Frustrating spins 5/2 on a 6-site fragment of the face-centred cubic lattice

All 6 sites have spin s = 5/2. H = Σ J Sᵢ·Sⱼ over 6 bonds:
J = 1 on 1–2, 1–3, 3–4, 4–5, 4–6
J = x on 2–3
As x rises from 0, bound the first point x* at which the ground state's total spin changes.

Bounds are rounded outwards (lower ones down, upper ones up), and the intercepts and slopes of the states' lines are rounded up. Percentages come from the printed bounds.

Write H = A + xB. For x ≤ 0, Lieb–Mattis applies to the sublattices {1,4} and {2,3,5,6}, of spins 2×5/2 = 5 and 4×5/2 = 10, so S = 5. Let E be the lowest energy with S = 5, and F that of the other 15 sectors. Certified diagonalization (0.5 s) gives, at x = 0:
S | multiplets | energy ≥ | slope ⟨B⟩ ≤
1 | 315 | −29.232 | 3.245
2 | 475 | −31.292 | 2.933
3 | 575 | −32.982 | 3.614
4 | 609 | −34.450 | 4.759
5 | 581 | −35.782 | 6.073
6 | 505 | −32.558 | 6.054
7 | 405 | −28.552 | 6.025
8 | 300 | −23.780 | 5.966
The 8 sectors left out have energy ≥ −26.754.

Split B into solvable pieces:
  S₂·S₃ ≥ −(5/2)×(5/2 + 1) = −8.75
So B ≥ −8.75. By Weyl, F ≥ −34.45 − 8.75x while E's state at x = 0 gives E ≤ −35.781 + 6.073x, so x* ≥ 1.331/14.823 ≥ 0.0897.

E and F are concave, so they lie above their chords and below their states' lines ⟨A⟩ + x⟨B⟩. The spin holds while one of E's lines is under F's chords, and has changed once one of F's lines is under E's chords. A coarse scan first finds the spin changed at x = 1, so start there.
x = 1: E ≥ −30.001 with line −29.999 + 0.001x, and F ≥ −33.168 (S = 3) with line −29.945 − 3.221x.
  −35.781 + 6.073x minus F's chord is −1.331 at 0 and 3.46 at 1, so x* ≥ 1×1.331/4.791 ≥ 0.27.
  −29.945 − 3.221x minus E's chord is 5.837 at 0 and −3.165 at 1, so x* ≤ 1×5.837/9.002 ≤ 0.65.
x = 0.5: E ≥ −32.778 with line −35.734 + 5.915x, and F ≥ −32.675 (S = 4) with line −33.8 + 2.252x.
  [0, 0.5] is safe: at worst, at 0.5, −32.776 < −32.675.
  −35.734 + 5.915x minus F's chord is −0.1015 at 0.5 and 3.349 at 1, so x* ≥ 0.5 + 0.5×0.1015/3.4505 ≥ 0.514.
  −33.8 + 2.252x minus E's chord is 0.104 at 0.5 and −1.547 at 1, so x* ≤ 0.5 + 0.5×0.104/1.651 ≤ 0.532.
x = 0.54: E ≥ −32.5419 with line −35.7236 + 5.8924x, and F ≥ −32.5883 (S = 4) with line −33.7063 + 2.0706x.
  −35.7236 + 5.8924x minus F's chord is −0.1024 at 0.5 and 0.046596 at 0.54, so x* ≥ 0.5 + 0.04×0.1024/0.148996 ≥ 0.5274.
  −33.7063 + 2.0706x minus E's chord is 0.107 at 0.5 and −0.046276 at 0.54, so x* ≤ 0.5 + 0.04×0.107/0.153276 ≤ 0.5280.

So 0.5274 ≤ x* ≤ 0.5280. The width is 0.11% of the lower end, and Weyl's bound reached 17% of that end. To first order in x, S = 4 would cross at (−34.45 + 35.782)/(6.073 − 4.759) ≈ 1.01. Classical spins start to cant near 0.500. Further diagonalization finds a ground state with S = 4 at x = 0.529; S = 3 at x = 1; S = 2 at x = 1.5 and 2; S = 3 at x = 3 and 5; S = 4 at x = 10.